Ising model on the bcc lattice, with J₁, J₂, J₃, J₅, J₆ and h

The infinite bcc lattice consists of the integer points (x, y, z) with all three coordinates even or all odd, with metric R² = x² + y² + z². Each site has a spin σ = ±1, and H = Σ J σᵢσⱼ − Σ h σᵢ, counting each pair once, with couplings labelled by symmetry class.

class | R² | example | pairs per site
1 | 3 | (0,0,0) to (1,1,1) | 4
2 | 4 | (0,0,0) to (2,0,0) | 3
3 | 8 | (0,0,0) to (2,2,0) | 6
5 | 12 | (0,0,0) to (2,2,2) | 4
6 | 16 | (0,0,0) to (4,0,0) | 3

Bound the ground-state energy per site, E₀, for (J₁, J₂, J₃, J₅, J₆, h) = (8, −6, 3, 1, 1, 84), (20, −11, 10, −2, 2, 211), (8, 3, 3, −2, 1, 90) and (3, −1, −1, 2, 1, 10).

With spatial averages M = ⟨σ⟩ and C = ⟨σᵢσⱼ⟩, the energy per site is E = 4J₁C₁ + 3J₂C₂ + 6J₃C₃ + 4J₅C₅ + 3J₆C₆ − hM. An inequality that holds in every state of a small cluster can be averaged over all the cluster's symmetry images. That makes it a linear constraint on these moments in any configuration, periodic or not. Below, a, b, c, … are the values on a cluster's sites, in order, and brackets give the classes of their pairs. Each step adds a constraint that the last optimum violates, and minimizes E again. The steps were picked from a wider search, with the final certificate known.

For (8, −6, 3, 1, 1, 84), E = −84M + 32C₁ − 18C₂ + 18C₃ + 4C₅ + 3C₆. Term by term, E ≥ −159 at the moments (M, C₁, C₂, C₃, C₅, C₆) = (1, −1, 1, −1, −1, −1).
On the pair a (0,0,0), b (1,1,1) [in class 1], L₁ = ⟨(1−a)(1−b)⟩ = 1 − 2M + C₁ ≥ 0. It was −2 at the last optimum; now linear programming gives E ≥ −95 at (1, 1, 1, −1, −1, −1).
On (0,0,0), (2,2,0) [in class 3], L₂ = ⟨(1−a)(1−b)⟩ = 1 − 2M + C₃ ≥ 0. It was −2; now E ≥ −75 at (0, −1, 1, −1, −1, −1).
On the tetrahedron a (0,0,0), b (2,0,0), c (0,2,0), d (0,0,2) [ab, ac, ad in class 2; bc, bd, cd in 3], ⟨(b+c+d−a−1)²⟩ = 5 − 4M − 6C₂ + 6C₃ ≥ 1, as the sum is odd, so L₃ = 2 − 2M − 3C₂ + 3C₃ ≥ 0. It was −4; now E ≥ −59 at (1, 1, 1, 1, −1, −1).
On (0,0,0), (2,2,2) [in class 5], L₄ = ⟨(1−a)(1−b)⟩ = 1 − 2M + C₅ ≥ 0. It was −2; now E ≥ −51 at (1, 1, 1, 1, 1, −1).
On (0,0,0), (4,0,0) [in class 6], L₅ = ⟨(1−a)(1−b)⟩ = 1 − 2M + C₆ ≥ 0. It was −2, but (0, −1, 1, 1/3, −1, −1) still reaches −51.
On a (0,−2,0), b (−2,0,0), c (0,0,0), d (2,0,0), e (0,2,0), f (0,0,2) [ac, bc, cd, ce, cf in 2; ab, ad, af, be, bf, de, df, ef in 3; ae, bd in 6], ⟨(a+b−2c+d+e+f−2)²⟩ = 13 − 12M − 20C₂ + 16C₃ + 4C₆ ≥ 1, so L₆ = 3 − 3M − 5C₂ + 4C₃ + C₆ ≥ 0. It was −5/3; now E ≥ −50 at (0, −1, −1/3, −1, −1, −2/3).
On the centred tetrahedron a (0,0,0), b (2,2,0), c (1,1,1), d (2,0,2), e (0,2,2) [ac, bc, cd, ce in 1; ab, ad, ae, bd, be, de in 3], ⟨(a+b+c+d+e−2)²⟩ = 9 − 20M + 8C₁ + 12C₃ ≥ 1, so L₇ = 2 − 5M + 2C₁ + 3C₃ ≥ 0. It was −3; now E ≥ −47 at (3/5, 1/5, 7/15, 1/5, 1/5, 1/3).
The certificate is E + 47 = 30L₁ + L₃ + 4L₄ + 3L₆ + L₇, in which no term is negative. From above, a search of periodic cells suggests σ = −1 only where 3x − z ≡ 0, 6 mod 16 (8-site cell). Per cell 16 of 32, 6 of 24, 20 of 48, 16 of 32 and 8 of 24 pairs are antiparallel, and the moments are (1/2, 0, 1/2, 1/6, 0, 1/3), so E₀ = −47.
Relative to the ordering energy (a uniformly random configuration’s energy minus this one’s), 47, the gap went 238%, 102%, 60%, 26%, 8.5%, 8.5%, 6.4%, 0, and dropping one constraint reopens it to 72% (L₁), 0.85% (L₃), 13% (L₄), 8.5% (L₆) or 6.4% (L₇). The simpler choice of σ = −1 only where 2x + z ≡ 0 mod 5 (5-site cell) has moments (3/5, 1/5, 7/15, 1/5, 1/5, 7/15), so the certificate's nonzero term is L₆ = 2/15, and it lies 3·(2/15) = 2/5 above the lower bound.

For (20, −11, 10, −2, 2, 211), E = −211M + 80C₁ − 33C₂ + 60C₃ − 8C₅ + 6C₆. With L₁ to L₇, E ≥ −120 at (3/5, 1/5, 7/15, 1/5, 1, 1/3).
On a (−2,0,0), b (0,0,0), c (2,0,0), d (0,2,0), e (0,0,2) [ab, bc, bd, be in 2; ad, ae, cd, ce, de in 3; ac in 6], ⟨(a−b+c+d+e−2)²⟩ = 9 − 12M − 8C₂ + 10C₃ + 2C₆ ≥ 1, so L₈ = 4 − 6M − 4C₂ + 5C₃ + C₆ ≥ 0. It was −2/15; now E ≥ −596/5 at (3/5, 1/5, 7/15, 1/5, 1, 7/15).
On a (0,0,0), b (2,0,0), c (0,2,0), d (2,2,0), e (0,0,2), f (2,2,2) [ab, ac, ae, bd, cd, df in 2; ad, bc, be, bf, ce, cf, ef in 3; af, de in 5], ⟨(b+c+e+f−a−d−1)²⟩ = 7 − 4M − 12C₂ + 14C₃ − 4C₅ ≥ 1, so L₉ = 3 − 2M − 6C₂ + 7C₃ − 2C₅ ≥ 0. It was −8/5; now E ≥ −569/5 at (3/5, 1/5, 2/5, 1/5, 2/5, 1/5).
On the regular octahedron a (0,0,−2), b (0,−2,0), c (−2,0,0), d (2,0,0), e (0,2,0), f (0,0,2) [ab, ac, ad, ae, bc, bd, bf, ce, cf, de, df, ef in 3; af, be, cd in 6], ⟨(a+b+c+d+e+f−3)²⟩ = 15 − 36M + 24C₃ + 6C₆ ≥ 1, so L₁₀ = 7 − 18M + 12C₃ + 3C₆ ≥ 0. It was −4/5; now E ≥ −564/5 at (3/5, 1/5, 7/15, 1/5, 1/5, 7/15).
The certificate is E + 564/5 = 80L₁ + (4/5)L₂ + (9/5)L₄ + (9/10)L₈ + (49/10)L₉ + (17/10)L₁₀. Take σ = −1 only where 2x + z ≡ 0 mod 5 (5-site cell). Per cell 8 of 20, 4 of 15, 12 of 30, 8 of 20 and 4 of 15 pairs are antiparallel, which matches the optimum, so E₀ = −564/5.
Relative to the ordering energy, 564/5, the gap went 6.4%, 5.7%, 0.89%, 0, and dropping one constraint reopens it to 65% (L₁), 0.21% (L₂), 0.097% (L₈), 5.7% (L₉) or 0.89% (L₁₀). Dropping just L₄ costs nothing. As C₃ = 1/5 − (6/5)L₂ + (4/5)L₄ − (3/5)L₈ + (2/5)L₉ + (1/5)L₁₀, any configuration within ε of E₀ has 1/5 − (3/2)ε ≤ C₃ ≤ 1/5 + (4/9)ε.

For (8, 3, 3, −2, 1, 90), E = −90M + 32C₁ + 9C₂ + 18C₃ − 8C₅ + 3C₆. With L₁ to L₁₀, E ≥ −298/5 at (3/5, 1/5, −1, 1/5, 1, 7/15).
On (−2,0,0), (2,0,0), (0,2,2) [ac, bc in 5; ab in 6], (a+b−c)² ≥ 1 gives L₁₁ = 1 − 2C₅ + C₆ ≥ 0. It was −8/15; now E ≥ −58 at (3/5, 1/5, −1, 1/5, 1, 1).
On (0,0,0), (2,0,0) [in class 2], L₁₂ = ⟨(1−a)(1−b)⟩ = 1 − 2M + C₂ ≥ 0. It was −6/5; now E ≥ −236/5 at (3/5, 1/5, 1/5, 1/5, 1, 1).
On a (1,1,−1), b (0,0,0), c (2,0,0), d (0,2,0), e (1,−1,1), f (−1,1,1), g (1,1,1), k (0,0,2), l (2,2,2), add these lines, whose means follow the arrows:
  2l − 5(c + d + g + k) − 7(a + b + e + f) → −46M
  2(ab + be + bf) + ac + ad + bg + ce + cg + df + dg + ek + fk + gk → 16C₁
  ag + bc + bd + bk + eg + fg → 6C₂
  2(ae + af + ef) + cd + ck + dk → 9C₃
  −bl → −C₅
  ak + cf + de − (al + el + fl) → 0, in a further class 4, with R² = 11
Over 2⁹ states the least sum is −20, so L₁₃ = 20 − 46M + 16C₁ + 6C₂ + 9C₃ − C₅ ≥ 0. It was −12/5; now E ≥ −560/13 at (9/13, 5/13, 19/39, 5/13, 9/13, 5/13).
On a (−2,0,0), b (0,0,0), c (2,0,0), d (0,−2,2), e (0,2,2) [ab, bc in 2; bd, be in 3; ad, ae, cd, ce in 5; ac, de in 6], ⟨(b+d+e−a−c)²⟩ = 5 − 4C₂ + 4C₃ − 8C₅ + 4C₆ ≥ 1, so L₁₄ = 1 − C₂ + C₃ − 2C₅ + C₆ ≥ 0. It was −4/39; now E ≥ −43 at (3/4, 1/2, 1/2, 1/2, 1, 1).
The certificate is E + 43 = 4L₁ + (5/8)L₂ + (1/8)L₉ + (9/4)L₁₁ + (7/4)L₁₃ + (3/4)L₁₄. Take σ = −1 only at (0,0,0), with periods (2,2,2), (2,−2,2), (−2,2,2) (8-site cell). Per cell 8 of 32, 6 of 24, 12 of 48, 0 of 32 and 0 of 24 pairs are antiparallel, which matches the optimum, so E₀ = −43.
Relative to the ordering energy, 43, the gap went 39%, 35%, 9.8%, 0.18%, 0, and dropping one constraint reopens it to 5.2% (L₁), 2.3% (L₁₁), 9.8% (L₁₃) or 0.18% (L₁₄). Dropping just L₂ or L₉ costs nothing. As C₃ = 1/2 − 2L₁ − (13/16)L₂ − (1/16)L₉ − (9/8)L₁₁ + (1/8)L₁₃ + (9/8)L₁₄, any configuration within ε of E₀ has 1/2 − (13/10)ε ≤ C₃ ≤ 1/2 + (3/2)ε.

For (3, −1, −1, 2, 1, 10), E = −10M + 12C₁ − 3C₂ − 6C₃ + 8C₅ + 3C₆. With L₁ to L₁₄, E ≥ −32 at (0, −1, 1, 1, −1, −1).
On (0,0,0), (1,1,1), (2,2,2) [ab, bc in 1; ac in 5], (a+b+c)² ≥ 1 gives L₁₅ = 1 + 2C₁ + C₅ ≥ 0. It was −2; now E ≥ −20 at (1/3, −1/3, 1, 1, −1/3, −1/3).
On (−2,0,0), (2,0,0), (0,2,0) [ac, bc in 3; ab in 6], (a+b−c)² ≥ 1 gives L₁₆ = 1 − 2C₃ + C₆ ≥ 0. It was −4/3; now E ≥ −16 at (1/3, −1/3, 1, 1, −1/3, 1).
On (0,0,0), (2,2,0), (0,0,2) [ac in 2; ab in 3; bc in 5], (b+c−a)² ≥ 1 gives L₁₇ = 1 − C₂ − C₃ + C₅ ≥ 0. It was −4/3; now E ≥ −14 at (1/3, −1/3, 1/3, 1/3, −1/3, −1/3).
On a (−2,0,0), b (0,0,0), c (2,0,0), d (0,2,0), e (−1,1,1), f (1,1,1), g (0,0,2), k (0,2,2), add:
  −(b + d + g + k) − 2(e + f) → −8M
  be + bf + de + df + eg + ek + fg + fk → 8C₁
  2ef + bd + bg − (ab + bc + dk + gk) → 0, in class 2
  dg − (ad + ag + bk + cd + cg) → −4C₃
  2(ak + ck) → 4C₅
  ac → C₆
Over 2⁸ states the least sum is −7, so L₁₈ = 7 − 8M + 8C₁ − 4C₃ + 4C₅ + C₆ ≥ 0. It was −4/3; now E ≥ −328/25 at (1/5, −9/25, 13/25, 1/5, −7/25, −3/5).
On the sites of L₁₁, (a+b+c)² ≥ 1 gives L₁₉ = 1 + 2C₅ + C₆ ≥ 0. It was −4/25; now E ≥ −874/67 at (13/67, −26/67, 37/67, 15/67, −15/67, −37/67).
On (−2,0,0), (0,0,0), (2,0,0) [ab, bc in 2; ac in 6], (a−b+c)² ≥ 1 gives L₂₀ = 1 − 2C₂ + C₆ ≥ 0. It was −44/67; now E ≥ −37/3 at (1/6, −1/3, 1/3, 1/3, −1/3, −1/3).
On a (0,0,−2), b (2,0,−2), c (0,−2,0), d (2,−2,0), e (0,0,0), f (2,0,0), g (0,2,0), k (2,2,0), l (0,0,2), m (2,0,2), add:
  2(e + f) − (a + b + c + d + g + k + l + m) → −4M
  2ef − (ae + bf + ce + df + eg + el + fk + fm) → −6C₂
  −(af + be + cf + de + ek + em + fg + fl) → −8C₃
  ad + ak + bc + bg + cm + dl + gm + kl → 8C₅
  al + bm + cg + dk → 4C₆
Over 2¹⁰ states the least sum is −6, so L₂₁ = 3 − 2M − 3C₂ − 4C₃ + 4C₅ + 2C₆ ≥ 0. It was −5/3; now E ≥ −128/11 at (3/11, −5/11, 3/11, 1/11, −1/11, −5/11).
On the rhombus a (1,−1,−1), b (0,0,0), c (2,0,0), d (1,1,1) [ab, ac, bd, cd in 1; bc in 2; ad in 3], ⟨(a+b+c+d−1)²⟩ = 5 − 8M + 8C₁ + 2C₂ + 2C₃ ≥ 1, so L₂₂ = 2 − 4M + 4C₁ + C₂ + C₃ ≥ 0. It was −6/11; now E ≥ −80/7 at (1/7, −4/7, 3/7, 3/7, 1/7, −1/7).
The certificate is E + 80/7 = (12/7)L₁₅ + (1/14)L₁₆ + (6/7)L₁₈ + (9/14)L₂₀ + (5/7)L₂₁ + (3/7)L₂₂. Take σ = −1 only where x + y + z ≡ 0, 2, 4 mod 7 (7-site cell). Per cell 22 of 28, 6 of 21, 12 of 42, 12 of 28 and 12 of 21 pairs are antiparallel, which matches the optimum, so E₀ = −80/7.
Relative to the ordering energy, 80/7, the gap went 180%, 75%, 40%, 23%, 15%, 14%, 7.9%, 1.8%, 0, and dropping one constraint reopens it to 20% (L₁₅), 0.33% (L₁₆), 5.0% (L₁₈), 3.3% (L₂₀), 7.9% (L₂₁) or 1.8% (L₂₂). The simpler choice of σ = −1 only where z ≡ 0, 2 mod 5 (5-site cell) has moments (1/5, −3/5, 11/15, 7/15, 1/5, 7/15), so the certificate's nonzero terms are L₁₆ = 8/15 and L₂₁ = 4/15, and it lies (1/14)·(8/15) + (5/7)·(4/15) = 8/35 above the lower bound.

The searches whose results were kept took 2 s.